Bose–Hubbard model on the hexagonal diamond lattice at fixed chemical potential: moment bootstrap

Each site of the infinite hexagonal diamond lattice (puckered honeycomb layers, joined by axial bonds) holds any number of bosons, n = b†b. A site has 3 layer bonds and 1 axial bond.
H = −Σ_layer (b_i†b_j + h.c.) − Σ_axial (b_i†b_j + h.c.) + 20 Σ n_i(n_i − 1) − 56 Σ n_i.
Bound e, the lowest energy per site over all particle numbers.

Bounds and proved ranges are rounded outwards (lower ends down, upper ends up). Gaps come from the rounded bounds.

For a first lower bound, dropping (b_i − b_j)†(b_i − b_j) ≥ 0 from every bond leaves 20n(n − 1) − 60n on each site. For n = 0, 1, 2, … this convex function starts 0, −60, −80, −60, 0, so e ≥ −80.

Trial states give the upper bounds −71.999 from a mean-field product with ⟨n⟩ = 2.00 and |⟨b⟩| = 0.001; −72.224 from a product of clusters of 4 sites. A pair gas starts from n = 2 everywhere, with energy −72. Exciting a bond to the normalized first-order correction to its two sites costs Δ = 40, with matrix element τ = 2√3 on layer and axial bonds. Let ψ be the square root of a distribution that excites disjoint bonds with weight y² each, y = 0.083. As ψ ≥ 0 and no off-diagonal element of H is positive, other hops can be dropped, and a bond that is excited with probability w adds at most w(Δ − 2τ/y). The monomer–dimer recursion gives w ≥ 0.006574. With 3/2 and 1/2 bonds per site that adds at most −0.571, so e ≤ −72.571.

The bootstrap works with the moments of a large periodic lattice's ground state, which stays a ground state when averaged over the space group, complex conjugation and the global phase. Let 1 be a neighbour of site 0 across a layer bond and 2 be a neighbour across an axial bond, and average over the choices. Then
e = −56⟨n⟩ + 20⟨b†²b²⟩ − 3⟨b₀†b₁⟩ − ⟨b₀†b₂⟩.
Minimizing this under constraints that the ground state obeys gives a lower bound. For any operators O, the matrix ⟨O†O′⟩ is positive (positivity), and ⟨[H, O]⟩ = 0 (stationarity). As no O can lower the energy, the matrix G(O, O′) = ½⟨O†[H, O′] + O′†[H, O]⟩ is positive too (stability). For example,
G(b, b) = 56⟨n⟩ − 40⟨b†²b²⟩ + 3⟨b₀†b₁⟩ + ⟨b₀†b₂⟩
G(b†, b†) = −56 + 24⟨n⟩ + 40⟨b†²b²⟩ − 3⟨b₀†b₁⟩ − ⟨b₀†b₂⟩
G(n, n) = 3⟨b₀†b₁⟩ + ⟨b₀†b₂⟩
G(b², b²) = 72⟨b†²b²⟩ − 80⟨b†³b³⟩ + 6⟨b₀†²b₀b₁⟩ + 2⟨b₀†²b₀b₂⟩
G(b†b², b†b²) = 16⟨b†²b²⟩ − 64⟨b†³b³⟩ − 40⟨b†⁴b⁴⟩ + 6⟨b₀†²b₀b₁⟩ + 2⟨b₀†²b₀b₂⟩ + 3⟨b₀†³b₀²b₁⟩ + ⟨b₀†³b₀²b₂⟩
G(b†², b†²) = −144 + 192⟨n⟩ + 408⟨b†²b²⟩ + 80⟨b†³b³⟩ − 12⟨b₀†b₁⟩ − 4⟨b₀†b₂⟩ − 6⟨b₀†²b₀b₁⟩ − 2⟨b₀†²b₀b₂⟩
G(b, b†b²) = 16⟨b†²b²⟩ − 40⟨b†³b³⟩ + 3⟨b₀†²b₀b₁⟩ + ⟨b₀†²b₀b₂⟩

The first rung is positivity for the operators 1, b₀², b₀³, and b, b† and n on site 0 and its 4 neighbours. Later rungs add stationarity and stability, which grow with the moments in use, and these groups of operators with their adjoints (not counting any that the first rung has):
hops (8 operators): b_i†b_j, n_j on bonds at site 0
far (24 operators): b within two steps
two-step (36 operators): b_i†b_k for two-step paths that contain site 0
cubics (42 operators): b_i, n_i b_i, n_i b_j, b_i†b_j² on the hops' bonds
pairs (17 operators): b_i², b_i b_j there
quartics (25 operators): b_i†²b_i², b_i†²b_i b_j, n_i n_j there
integers: ⟨O†(n₀ − m)(n₀ − m − 1)O′⟩ is positive, for m = 0…3 and O of degree 2 or less
Each dual certificate is checked in interval arithmetic. Its residual is controlled by a priori bounds ⟨b†ᵏbᵏ⟩ ≤ 2.5, 3.8, 3.9, 2.3, … for k = 1, 2, …, which follow from G(bᵏ, bᵏ) ≥ 0.

Each row keeps the earlier constraints. Where there was a choice, the first column shows the gap that each candidate would leave, and the best was taken. Gaps to −72.571 are relative to the size of the best trial state's retained hopping energy, which is 1.10.
gap if added | added | moments | largest matrix | e ≥ | gap | seconds (other candidates excluded)
– | first rung | 11 | 6 | −80.001 | 675% | 0.03
– | stationarity and stability | 22 | 6 | −80.001 | 675% | 0.02
hops 98%, far 675%, two-step 389%, cubics 282%, pairs 675%, quartics 286%, integers 675% | hops | 87 | 14 | −73.654 | 98% | 0.05
far 98%, two-step 58%, cubics 95%, pairs 98%, quartics 57%, integers 98% | quartics | 193 | 39 | −73.194 | 57% | 0.1
far 57%, two-step 43%, cubics 54%, pairs 57%, integers 52% | two-step | 325 | 75 | −73.046 | 43% | 0.3
far 39%, cubics 36%, pairs 43%, integers 36% | cubics | 551 | 75 | −72.965 | 36% | 0.9
far 30%, pairs 36%, integers 27% | integers | 565 | 75 | −72.868 | 27% | 1
far 22%, pairs 27% | far | 754 | 75 | −72.813 | 22% | 2
– | pairs | 754 | 75 | −72.813 | 22% | 2
The last rung has 89 stationarity equations. Its gap is 105% without stability, 58%* without quartics, 33% without two-step, 33% without cubics, 30% without integers, 28% without hops, 27% without far, 24% without stationarity and still 22% without pairs. An asterisk means that the solver stalled short of the optimum, and the entry is the best that was certified with those constraints or some of them.

Some optimal moments of the first and last rungs follow. They are uncertified, and quantities at an optimum use their unrounded values. Extremizing a moment on the last rung, with the energy held below the best trial state's, proves a range for it. A dash marks a first-rung moment that isn't in e.
moment | first rung | last rung | proved range
⟨n⟩ | 2.000 | 1.987 | 1.933 to 2.032
⟨b†²b²⟩ | 2.00 | 2.03 | 1.91 to 2.19
⟨b₀†b₁⟩ | 2.00 | 0.55 | 0.24 to 0.79
⟨b₀†b₂⟩ | 2.00 | 0.55 | 0.14 to 0.81
⟨n₀n₁⟩ | – | 3.94 | 3.71 to 4.12
⟨b†³b³⟩ | – | 0.18 | 0.06 to 0.40
At the last optimum, G(b, b†b²)² ≤ G(b, b) G(b†b², b†b²) reads 28.6² ≤ 32.1 × 29.1. The bounds leave open whether the density is exactly 2. In all, −72.813 ≤ e ≤ −72.571. Fitted to the last rung's moments, the operator A ≈ b₀ − 1.12n₀b₀ + 0.12 Σ_layer b_j + 0.12 Σ_axial b_j − 0.043n₀ Σ_layer b_j − 0.043n₀ Σ_axial b_j + 0.063 Σ_layer n_j b_j + 0.063 Σ_axial n_j b_j has ⟨A†A⟩ = 0.038 before rounding, against 2.0 for its first term alone, so its square is a nearly tight constraint.

With stationarity, stability, hops, quartics and two-step added, at other chemical potentials:
coefficient of Σ n | e ≥ | trial state's e | ⟨n⟩
−36 | −37.38 | −36.81 | 1.11 to 1.61
−46 | −53.72 | −52.67 | 1.55 to 2.01
−66 | −93.62 | −92.57 | 1.95 to 2.41
−76 | −116.70 | −114.25 | 2.09 to 2.75